First hole band in a continuum model of twisted bilayer WSe₂ at 1.5°, with a 10 meV bias

Take a moiré period of 12.7 nm and a mass of 0.43 mₑ, rounded so that a wave p = (h, j), in reciprocal vectors 60° apart, costs 29|p|² = 29(h² + hj + j²) meV. Summing over g = (1, 0), (−1, 1), (0, −1), and with illustrative couplings, one valley's holes see −10 Σ cos(g·r + 50°) + 5 in layer 1 and −10 Σ cos(g·r − 50°) − 5 in layer 2. Tunnelling out of layer 2 multiplies by −6 Σ exp(iq·r), over q = (−1/3, −1/3), (2/3, −1/3), (−1/3, 2/3). Bloch vector k has p = k + G + K in layer 1 and k + G − K in layer 2, with K = (1/3, 1/3). G is any reciprocal vector. With bands E₁(k) ≤ E₂(k) ≤ …, bound the first one's width W and the gap Δ = min E₂ − max E₁, and test whether the band is topological.

Bounds not marked as approximate are rounded outwards (lower ones down, upper ones up), scaled squared distances up and margins down. Percentages and bounds on W and Δ come from the printed numbers.

The potential is at least −24.3 and the tunnelling at most 18 in norm, so H ≥ 29|p|² − 42.3. Using that on the waves beyond a cutoff, in the Schur complement, gives a lower matrix to set against Ritz's. At Γ and ±K, combine each wave with its turns by 120°, which takes (1, 0) to (−1, 1), and by 240°, weighted by 1, ωᵐ and ω²ᵐ, with ω = exp(2πi/3). H conserves this rotation index m, and the waves with |p|² ≤ 1/3 give these small matrices:

k | m | layer: diagonal entry | size of coupling | lowest level ≤ | with more waves
Γ | 0 | 1: 29/3 + 5 − 10 cos 50° ≈ 8.24; 2: 29/3 − 5 − 10 cos 50° ≈ −1.76 | 12 | −9.76 | [−13.69, −13.68]
Γ | 1 | 1: 29/3 + 5 − 10 cos 170° ≈ 24.515; 2: 29/3 − 5 − 10 cos 170° ≈ 14.515 | 6 | 11.71 | [3.70, 3.71]
Γ | 2 | 1: 29/3 + 5 − 10 cos 290° ≈ 11.25; 2: 29/3 − 5 − 10 cos 290° ≈ 1.25 | 6 | −1.56 | [−2.87, −2.86]
K | 0 | 1: 29/3 + 5 − 10 cos 50° ≈ 8.24; 2: −5 | 6√3 | −10.70 | [−16.11, −16.10]
K | 1 | 1: 29/3 + 5 − 10 cos 290° ≈ 11.25 | – | 11.25 | [5.61, 5.62]
K | 2 | 1: 29/3 + 5 − 10 cos 170° ≈ 24.515 | – | 24.52 | [8.55, 8.56]
−K | 0 | 1: 5; 2: 29/3 − 5 − 10 cos 50° ≈ −1.76 | 6√3 | −9.30 | [−14.64, −14.63]
−K | 1 | 2: 29/3 − 5 − 10 cos 290° ≈ 1.25 | – | 1.25 | [−1.84, −1.83]
−K | 2 | 2: 29/3 − 5 − 10 cos 170° ≈ 14.515 | – | 14.52 | [5.27, 5.28]

In the whole zone |k| ≤ 1/√3, and one lower matrix serves for all levels below 7 if the omitted waves lie higher:

waves | omitted waves at least | upper − lower for E₁ and E₂ at the corners
24 | 29(√(13/3) − 1/√3)² − 42.3 ≈ 23 | up to about 3.4
42 | 29(√(19/3) − 1/√3)² − 42.3 ≈ 67 | up to about 0.060
72 | 29(√(31/3) − 1/√3)² − 42.3 ≈ 159 | up to about 0.00027

The rotations and a mirror with complex conjugation leave 1/6 of the zone, a triangle with corners Γ = (0, 0), K′ = (2/3, −1/3) and K = (1/3, 1/3) (K′ is equivalent to −K). Cut it into cells, and let μ ≤ E₁ be the lower matrix's least eigenvalue. For any point c, μ − 29|k − c|² is concave in k, so its least value at the corners bounds the whole cell. With rounded entries, four triangles give E₁ ≥ −17.22:

corners | μ there | c | 29 × squared distance to c | least difference
Γ, (1/3, −1/6), (1/6, 1/6) | −13.69, −14.44, −15.03 | (0.22, 0.04) | 1.71, 0.94, 0.36 | −15.40
(1/6, 1/6), (1/3, −1/6), K | −15.03, −14.44, −16.11 | (0.33, 0.14) | 0.67, 2.70, 1.11 | −17.22
(1/3, −1/6), (1/2, 0), K | −14.44, −15.27, −16.11 | (0.33, 0.14) | 2.70, 0.72, 1.11 | −17.22
(1/3, −1/6), K′, (1/2, 0) | −14.44, −14.64, −15.27 | (0.51, −0.12) | 1.21, 1.07, 0.39 | −15.71

From above, freeze each cell's lowest state at its centre. Its energy is convex in k, so the corners prove E₁ ≤ −12.39:

corners | frozen state's energy there
Γ, (1/3, −1/6), (1/6, 1/6) | −12.55, −13.50, −13.94
(1/6, 1/6), (1/3, −1/6), (1/3, 1/12) | −14.57, −13.17, −15.11
(1/6, 1/6), (1/3, 1/12), K | −14.72, −15.15, −15.61
(1/3, −1/6), K′, K | −13.25, −12.39, −12.86

E₂ is bounded from below like E₁, after adding to the lower matrix a large multiple of the projector on the centre's lowest state, which has rank one. Conversely, E₁ ≤ −16.10875 at K, E₁ ≥ −13.68408 at Γ and E₂ ≤ −2.86681 at Γ, so Δ ≤ 10.81727 and W ≥ 2.42467. The slack is the distance to that, as a share of it. Now bisect the worst cell repeatedly, each half keeping its parent's bound if that is better. Here the corner values and distances aren't rounded.

triangles, at most | min E₁ ≥ | max E₁ ≤ | min E₂ ≥ | W ≤ | slack | time
4 | −17.18 | −12.39 | −3.68 | 4.79 | 98% | 0.2 s
16 | −16.117 | −13.601 | −2.879 | 2.516 | 3.8% | 0.8 s
64 | −16.10881 | −13.68406 | −2.86683 | 2.42475 | 0.0033% | 3.7 s

So 2.42467 ≤ W ≤ 2.42475 and 10.81723 ≤ Δ ≤ 10.81727 meV. The band is isolated, with Δ/W ≥ 4.4, and has m = 0, 0 and 0 at Γ, K and −K. Up to sign, their sum is the Chern number modulo 3, so that is a multiple of 3, perhaps zero.

As the bias (half of which is added to layer 1, and half taken from the last layer) varies from its 10 meV, these are the lowest state's m and the least margin by which it lies below the next:

bias | Γ | K | −K
0 | 0, by 11 | 0, by 16 | 0, by 16
5 | 0, by 11 | 0, by 19 | 0, by 14
15 | 0, by 9.9 | 0, by 22 | 0, by 11
40 | 0, by 7.1 | 0, by 23 | 0, by 7.4
80 | 0, by 5.6 | 0, by 23 | 0, by 5.6